Random springs in a harmonic stacked triangular lattice: the zero-point energy

Atoms of mass 1 on the infinite stacked triangular lattice (triangular layers directly above one another) have one displacement x each. A site has 6 in-plane bonds and 2 interlayer bonds. A bond costs ½K(x_i − x_j)², with K = 4 (in-plane) and 1 (interlayer). Independently, with probability 1/2, each bond has its stiffness multiplied by 1/9.
Bound the quantum ground-state energy per atom, e, with ħ = 1.

Bounds and ranges, including those in percent, are rounded outwards (lower ends down, upper ends up). Gaps and other percentages come from the printed bounds.

Let ξ = 1 or 1/9 be the factor on a bond's stiffness, so that ξ_k = ⟨ξᵏ⟩ = 5/9, 41/81, 365/729, 3281/6561. With D the force-constant matrix in mass-weighted coordinates, e = ½ tr √D per atom. This is 2.4833 to 2.4835 if every ξ = 1, and 0.8277 to 0.8279 if every ξ = 1/9. It is jointly concave in the ξ's and, as a trace norm, jointly convex in their square roots. By Jensen's inequality, the uniform crystal with ξ = 5/9 gives e ≤ 1.852, and that with ξ = 4/9 = ⟨√ξ⟩² gives e ≥ 1.655. The latter is also the energy of two pure domains, up to rounding.

At most μ₀ = 1 mode per atom can have ω > 0. The moments μ_k = tr Dᵏ per atom are sums over closed walks on the springs. Staying on one has the weight K(1/m_i + 1/m_j), and stepping to another at the same atom ±K/m. Using one bond j times brings a factor ξ_j:
μ₁ = 26ξ₁ = 130/9
μ₂ = 196ξ₂ + 578ξ₁² = 22486/81
μ₃ = 1544ξ₃ + 12972ξ₁ξ₂ + 9936ξ₁³ = 4464820/729
μ₄ = 12304ξ₄ + 135968ξ₁ξ₃ + 72594ξ₂² + 467332ξ₁²ξ₂ + 110592ξ₁⁴ ≈ 146117.5

Now 2e sums ω over the modes, and μ_k sums ω²ᵏ. By Hölder's inequality, e ≤ ½√(μ₀μ₁) ≤ 1.9003 and e ≥ ½√(μ₁³/μ₂) ≥ 1.6474. Polynomials that are nonnegative for ω ≥ 0 and have no odd power beyond ω, summed over the modes, do better:
(ω − 3)²(ω − 5)²(ω² + 16ω + 79) = ω⁶ − 83ω⁴ + 3811ω² − 15360ω + 17775 ≥ 0, so 30720e ≤ 17775μ₀ + 3811μ₁ − 83μ₂ + μ₃, or e ≤ 1.8199.
ω(ω − 3)²(ω − 5)²(79ω³ + 1264ω² + 7201ω + 15360) = 79ω⁸ − 5597ω⁶ + 145549ω⁴ − 2066175ω² + 3456000ω ≥ 0, so 6912000e ≥ 2066175μ₁ − 145549μ₂ + 5597μ₃ − 79μ₄, or e ≥ 1.7615.

Such polynomials with n double roots need the moments up to μ_2n, and the best roots are Gauss nodes. The moments are exact, from an expansion in the fluctuations of ξ with the listed number of terms.
n | μ_2n/μ_(2n−1) | terms | e ≥ | e ≤ | gap/upper bound | seconds from n − 1 to n
2 | 23.9 | 423 | 1.764 | 1.819 | 3.0% | 0.005
3 | 26.0 | 6867 | 1.7908 | 1.8087 | 0.99% | 0.02
4 | 27.3 | 107881 | 1.7990 | 1.8064 | 0.41% | 0.5
5 | 28.2 | 1670721 | 1.8021 | 1.8057 | 0.20% | 12
In all, 1.8021 ≤ e ≤ 1.8057.

The random mixture lies 8.8% to 9.1% above two pure domains. At other probabilities, with n = 4:
probability | μ₁ | μ₂ | e ≥ | e ≤ | excess over domains
0.1 | 1066/45 | 49234/75 | 2.3593 | 2.3633 | 1.7% to 2.0%
0.25 | 182/9 | 13426/27 | 2.1651 | 2.1699 | 4.6% to 4.9%
0.75 | 26/3 | 3106/27 | 1.3583 | 1.3698 | 9.3% to 10.4%
0.9 | 5.2 | 10102/225 | 1.0475 | 1.0598 | 5.4% to 6.7%